Hydrogen in a hard sphere with an electric field and a magnetic field

In atomic units and without spin, H = ½(p + A)² − 1/r + 0.1z, with A = 0.1(−y, x, 0), in the continuum ball r < 6, with ψ = 0 at its wall. Enclose E, the lowest level with L_z = −2. Levels are counted within that sector.

Bounds are rounded outwards (lower ones and floors down, upper ones up). Gaps come from the printed numbers.

Split off U = 0.1z + 0.005(x² + y²), which is at least −0.6 in the ball. The rest, including 0.1L_z, separates, and local energies bound its first levels:
level | orbital | at least | with U = −0.6
1 | 3d | −0.0197 | −0.6197
2 | 4f | 0.2215 | −0.3785
3 | 5g | 0.4875 | −0.1125
4 | 4d | 0.6020 | 0.0020
5 | 6h | 0.7829 | 0.1829
6 | 5f | 0.9933 | 0.3933

Try f = r²(6 − r)Y(2, −2), where Y(ℓ, m) are normalized spherical harmonics with Condon–Shortley signs.
  zY(2, −2) = r[(√7/7)Y(3, −2)], and ⟨r⟩ = 21/5.
  (x² + y²)Y(2, −2) = r²[(6/7)Y(2, −2) − (2√3/21)Y(4, −2)], and ⟨r²⟩ = 1008/55.
With ⟨½p²⟩ = 1/2 and ⟨1/r⟩ = 1/4, ⟨H⟩ ≈ 0.5 − 0.25 − 0.2 + 0.078545, so E ≤ 0.1286, and the variance is 0.1628. Temple's bound E ≥ ⟨H⟩ − variance/(ρ − ⟨H⟩) needs a floor ρ under level 2 but above ⟨H⟩, and −0.3785 is too low.

To raise it, replace U by sU − 0.6(1 − s), so that every level rises with s. A floor ρ for one level then stays valid at larger s. There, each negative root of (H − ρ)v = μ(H − ρ)²v in a basis gives a floor ρ + 1/μ for one of the levels below (Lehmann). With 105 polynomials, and each s chosen beforehand from their Ritz values:
s | floor used | new floors, from level 1 | seconds, given the matrices
0.3 | 0.3933 for level 6 | −0.4291, −0.1858, 0.0822, 0.1963, 0.3788 | 0.005
0.55 | 0.3788 for level 5 | −0.2822, −0.0313, 0.2417, 0.3538 | 0.004
0.7 | 0.3538 for level 4 | −0.1990, 0.0588, 0.3361 | 0.004
1 | 0.3361 for level 3 | −0.0430, 0.2333 | 0.004
With ρ = 0.2333 as the floor for level 2, the single function f gives about 0.12855 − 0.1628/0.1048, so E ≥ −1.5. Three orthogonal functions, each normalized, do better:
function | row of H | row of H² | coefficient
r²(6 − r)Y(2, −2) | 0.129, 0.270, 0.162 | 0.1793, 0.5849, 0.0998 | 15
r²(6 − r)(r − 21/5)Y(2, −2) | 0.270, 0.903, 0.059 | 0.5849, 2.3000, 0.1771 | −4
r³(6 − r)Y(3, −2) | 0.162, 0.059, 0.404 | 0.0998, 0.1771, 0.5635 | −1
That mixture has ⟨H⟩ ≈ 7.089/242 ≈ 0.029, ⟨H²⟩ ≈ 5.9408/242 ≈ 0.0245 and variance 0.0237, so −0.09 ≤ E ≤ 0.03.

Lehmann's lower bound is Temple's for the best mixture. Here it and Ritz's upper bound use polynomials in r, x, y and z that vanish at the wall, and Δ ≈ 0.276 is the distance to level 2.
degree | functions | Lehmann from 0.2333 | Ritz | gap/Δ | seconds, given the matrices
3 | 1 | −1.5 | 0.2 | 6.2 | 0.003
4 | 3 | −0.084 | −0.003 | 0.29 | 0.003
5 | 6 | −0.046 | −0.035 | 0.040 | 0.003
6 | 10 | −0.0433 | −0.0419 | 0.0051 | 0.003
7 | 15 | −0.04300 | −0.04286 | 5.1e-4 | 0.003
9 | 28 | −0.04296304 | −0.04296209 | 3.4e-6 | 0.004
11 | 45 | −0.042962527 | −0.042962503 | 8.7e-8 | 0.004
The first floor, −0.3785, is below E itself.

The best function has ⟨z⟩ ≈ −1.57 (f has 0) and ⟨x² + y²⟩ ≈ 11.1 (f has 15.7), and its largest weights are 0.72255 on Y(2, −2), 0.23906 on Y(3, −2), 0.03514 on Y(4, −2), 0.00307 on Y(5, −2) and 1.8e-4 on Y(6, −2) (uncertified).

Scaling the applied fields:
factor | steps in s | level 2's floor before | after | lower | upper
0.1 | 1 | 0.3415 | 0.4016 | 0.160107 | 0.160108
0.3 | 1 | 0.1815 | 0.3626 | 0.118236 | 0.118237
0.7 | 3 | −0.1385 | 0.2874 | 0.028891 | 0.028892
1 | 4 | −0.3785 | 0.2333 | −0.042963 | −0.042962
1.3 | 6 | −0.6185 | 0.1804 | −0.118806 | −0.118805